Ground-state bootstrap of a chain of double wells

On the whole of ℝ³, with ħ = 1, H = ½(p_x² + p_y² + p_z²) + V and
  V = −(x² + y² + z²) + (x⁴ + y⁴ + z⁴) + 3[(x − y)² + (y − z)²] − 0.1(x + y + z).
Bound the ground energy E₀ on both sides.

Bounds, including derived ones, are rounded outwards (lower ones down, upper ones up). Widths, growth factors and percentages come from the printed numbers, and keep two significant digits.

Expanded, V = x⁴ + y⁴ + z⁴ + 2x² − 6xy + 5y² − 6yz + 2z² − 0.1x − 0.1y − 0.1z. The ground state is invariant under (x, z) → (z, x). The partial derivatives of V are
  V_x = 4x³ + 4x − 6y − 0.1
  V_y = 4y³ − 6x + 10y − 6z − 0.1
  V_z = 4z³ − 6y + 4z − 0.1
Stationarity, ⟨[H, O]⟩ = 0, gives
  O = xp_x: ⟨p_x²⟩ = 4⟨x⁴⟩ + 4⟨x²⟩ − 6⟨xy⟩ − 0.1⟨x⟩
  O = yp_y: ⟨p_y²⟩ = 4⟨y⁴⟩ − 6⟨xy⟩ + 10⟨y²⟩ − 6⟨yz⟩ − 0.1⟨y⟩
  O = p_x: 4⟨x³⟩ + 4⟨x⟩ − 6⟨y⟩ − 0.1 = 0
  O = p_y: 4⟨y³⟩ − 6⟨x⟩ + 10⟨y⟩ − 6⟨z⟩ − 0.1 = 0
  O = xp_y − yp_x: −4⟨x³y⟩ + 4⟨xy³⟩ − 6⟨x²⟩ + 6⟨xy⟩ − 6⟨xz⟩ + 6⟨y²⟩ − 0.1⟨x⟩ + 0.1⟨y⟩ = 0
So E₀ = ⟨ε⟩, with ε = 3x⁴ + 3y⁴ + 3z⁴ + 4x² − 12xy + 10y² − 12yz + 4z² − 0.15x − 0.15y − 0.15z.

Every state has ⟨O†O⟩ ≥ 0, and the ground state also has ⟨O†[H, O]⟩ ≥ 0, as O cannot lower its energy. For O = ∂_x + W, with a polynomial W, these are ⟨P⟩ ≥ 0 and ⟨N⟩ ≥ 0, where
  P = xV_x + W² − W_x, N = ½V_xx − 2WV_x + 0.5|∇W|², and likewise in the other variables.

From below:
  O = ∂_x − 0.1 + 2x − 1.3y − 0.4z + 0.1x² + 0.1y² + 0.1z²: P₁ = 4.01x⁴ + 0.02x²y² + 0.02x²z² + 0.01y⁴ + 0.02y²z² + 0.01z⁴ + 0.4x³ − 0.26x²y − 0.08x²z + 0.4xy² + 0.4xz² − 0.26y³ − 0.08y²z − 0.26yz² − 0.08z³ + 7.98x² − 11.2xy − 1.6xz + 1.67y² + 1.04yz + 0.14z² − 0.7x + 0.26y + 0.08z − 1.99
  O = ∂_y − 0.1 − 1.3x + 2.9y − 1.3z + 0.1x² + 0.1y² + 0.1z²: P₂ = 0.01x⁴ + 0.02x²y² + 0.02x²z² + 4.01y⁴ + 0.02y²z² + 0.01z⁴ − 0.26x³ + 0.58x²y − 0.26x²z − 0.26xy² − 0.26xz² + 0.58y³ − 0.26y²z + 0.58yz² − 0.26z³ + 1.67x² − 13.54xy + 3.38xz + 18.39y² − 13.54yz + 1.67z² + 0.26x − 0.88y + 0.26z − 2.89
  O = ∂_z − 0.1 − 0.4x − 1.3y + 2z + 0.1x² + 0.1y² + 0.1z²: P₃ = 0.01x⁴ + 0.02x²y² + 0.02x²z² + 0.01y⁴ + 0.02y²z² + 4.01z⁴ − 0.08x³ − 0.26x²y + 0.4x²z − 0.08xy² − 0.08xz² − 0.26y³ + 0.4y²z − 0.26yz² + 0.4z³ + 0.14x² + 1.04xy − 1.6xz + 1.67y² − 11.2yz + 7.98z² + 0.08x + 0.26y − 0.7z − 1.99
  ε − 0.5P₁ − 0.5P₂ − 0.5P₃ = 0.985x⁴ − 0.03x²y² − 0.03x²z² + 0.985y⁴ − 0.03y²z² + 0.985z⁴ − 0.03x³ − 0.03x²y − 0.03x²z − 0.03xy² − 0.03xz² − 0.03y³ − 0.03y²z − 0.03yz² − 0.03z³ − 0.895x² − 0.15xy − 0.09xz − 0.865y² − 0.15yz − 0.895z² + 0.03x + 0.03y + 0.03z + 3.435
This equals 2.56 + vᵀGv, where the positive pivots of G's Gaussian elimination show that it is a sum of squares:
  v = (z², y², x², z, y, x, 1), G = [0.985, −0.015, −0.015, −0.015, −0.015, −0.015, −0.52; −0.015, 0.985, −0.015, −0.015, −0.015, −0.015, −0.52; −0.015, −0.015, 0.985, −0.015, −0.015, −0.015, −0.52; −0.015, −0.015, −0.015, 0.145, −0.075, −0.045, 0.015; −0.015, −0.015, −0.015, −0.075, 0.175, −0.075, 0.015; −0.015, −0.015, −0.015, −0.045, −0.075, 0.145, 0.015; −0.52, −0.52, −0.52, 0.015, 0.015, 0.015, 0.875], pivots ≈ 0.99, 0.98, 0.98, 0.14, 0.13, 0.056, 0.014
Hence E₀ ≥ 2.56.

From above:
  O = ∂_x + 3.4x − 0.3y − 0.1z: N₄ = −27.2x⁴ + 2.4x³y + 0.8x³z − 21.2x² + 43.2xy + 0.8xz − 3.6y² − 1.2yz + 0.68x − 0.06y − 0.02z + 7.83
  O = ∂_y − 0.3x + 4.1y − 0.3z: N₅ = 2.4xy³ − 32.8y⁴ + 2.4y³z − 3.6x² + 55.2xy − 7.2xz − 76y² + 55.2yz − 3.6z² − 0.06x + 0.82y − 0.06z + 13.495
  O = ∂_z − 0.1x − 0.3y + 3.4z: N₆ = 0.8xz³ + 2.4yz³ − 27.2z⁴ − 1.2xy + 0.8xz − 3.6y² + 43.2yz − 21.2z² − 0.02x − 0.06y + 0.68z + 7.83
  −ε − 0.139N₄ − 0.115N₅ − 0.139N₆ − 0.043V_x − 0.049V_y − 0.043V_z = 0.7808x⁴ − 0.3336x³y − 0.1112x³z − 0.276xy³ − 0.1112xz³ + 0.772y⁴ − 0.276y³z − 0.3336yz³ + 0.7808z⁴ − 0.172x³ − 0.196y³ − 0.172z³ − 0.6392x² − 0.186xy + 0.6056xz − 0.2592y² − 0.186yz − 0.6392z² + 0.18716x + 0.09838y + 0.18716z − 3.715165
This is −4.32 plus a sum of squares, whose exact Gram matrix has size 10.
Hence E₀ ≤ 4.32.

Give weight 1 to x, y and z and weight 2 to each momentum. Both conditions, for all O up to a total weight, and stationarity, for products of two such O, form a semidefinite program in the moments. Its least and greatest ⟨H⟩ bound E₀, and its duals are checked exactly. The width between the bounds is relative to the zero-point energy, E₀ − min V ≈ 4.35.

constraints | free moments | lower | upper | width | seconds
⟨V⟩ with position moments only | 21 | −0.9658 | none | — | 0.02
weight 2, without ⟨O†[H, O]⟩ ≥ 0 | 18 | 2.69 | none | — | 0.03
weight 2 (13 operators) | 28 | 2.69 | 4.09 | 0.32 | 0.05
weight 3 (32 operators) | 78 | 3.3786 | 3.470 | 0.021 | 0.4
weight 4 (71 operators) | 149 | 3.385720 | 3.3873 | 3.6×10⁻⁴ | 4
weight 5 (140 operators) | 297 | 3.38580994 | 3.3858157 | 1.3×10⁻⁶ | 53

Trial states give E₀ ≤ 3.87 (Hartree product) and E₀ ≤ 3.38581018 (24 oscillator states a variable). The bootstrap's upper bound passes the first at weight 3.

With constraints left out at weight 3, each bound's distance from the opposite end of the best interval, [3.38580994, 3.38581018], grows by the factor in brackets:

restriction | lower | upper
no O above weight 2 mixes three variables | 3.3784 (×1.0) | 3.471 (×1.0)
⟨O†O⟩ only without momenta | 1.60 (×250) | 3.82 (×5.2)
⟨O†[H, O]⟩ ≥ 0 only to weight 2, stationarity kept | 2.69 (×97) | 4.09 (×8.4)
⟨O†O⟩ only to weight 2 | 2.69 (×97) | 4.09 (×8.4)
no O of weight 3 acts on y | 3.292 (×13) | 3.58 (×2.3)

The same constraints bound other means. The further columns are uncertified.

mean of | certified at weight 3 | a loose optimum at weight 2, without ⟨O†[H, O]⟩ ≥ 0 | Hartree product state
x | [0.06, 0.19] | 0.022 | 0.30
y | [0.06, 0.19] | 0.023 | 0.31
x² | [0.280, 0.327] | 0.55 | 0.28
y² | [0.249, 0.297] | 0.51 | 0.23
xy | [0.132, 0.181] | 0.39 | 0.091
xz | [0.093, 0.144] | 0.35 | 0.089
x⁴ | [0.223, 0.270] | 0.30 | 0.20
p_x² | [1.213, 1.285] | 1.04 | 1.34

The variance of x is at least 0.243, so the dipole sum rule makes its polarizability at least 4 × 0.243² ≥ 0.236. A Gaussian with variances 0.19, 0.14 and 0.19, centred at (0.27, 0.28, 0.27), gives E₀ ≤ 3.888, above the best upper bound by 12% of the zero-point energy. The harmonic approximation min V + ½Σω, with min V ≈ −0.966 and ω ≈ 2.10, 3.23, 4.73, gives 4.064, which is provably too high.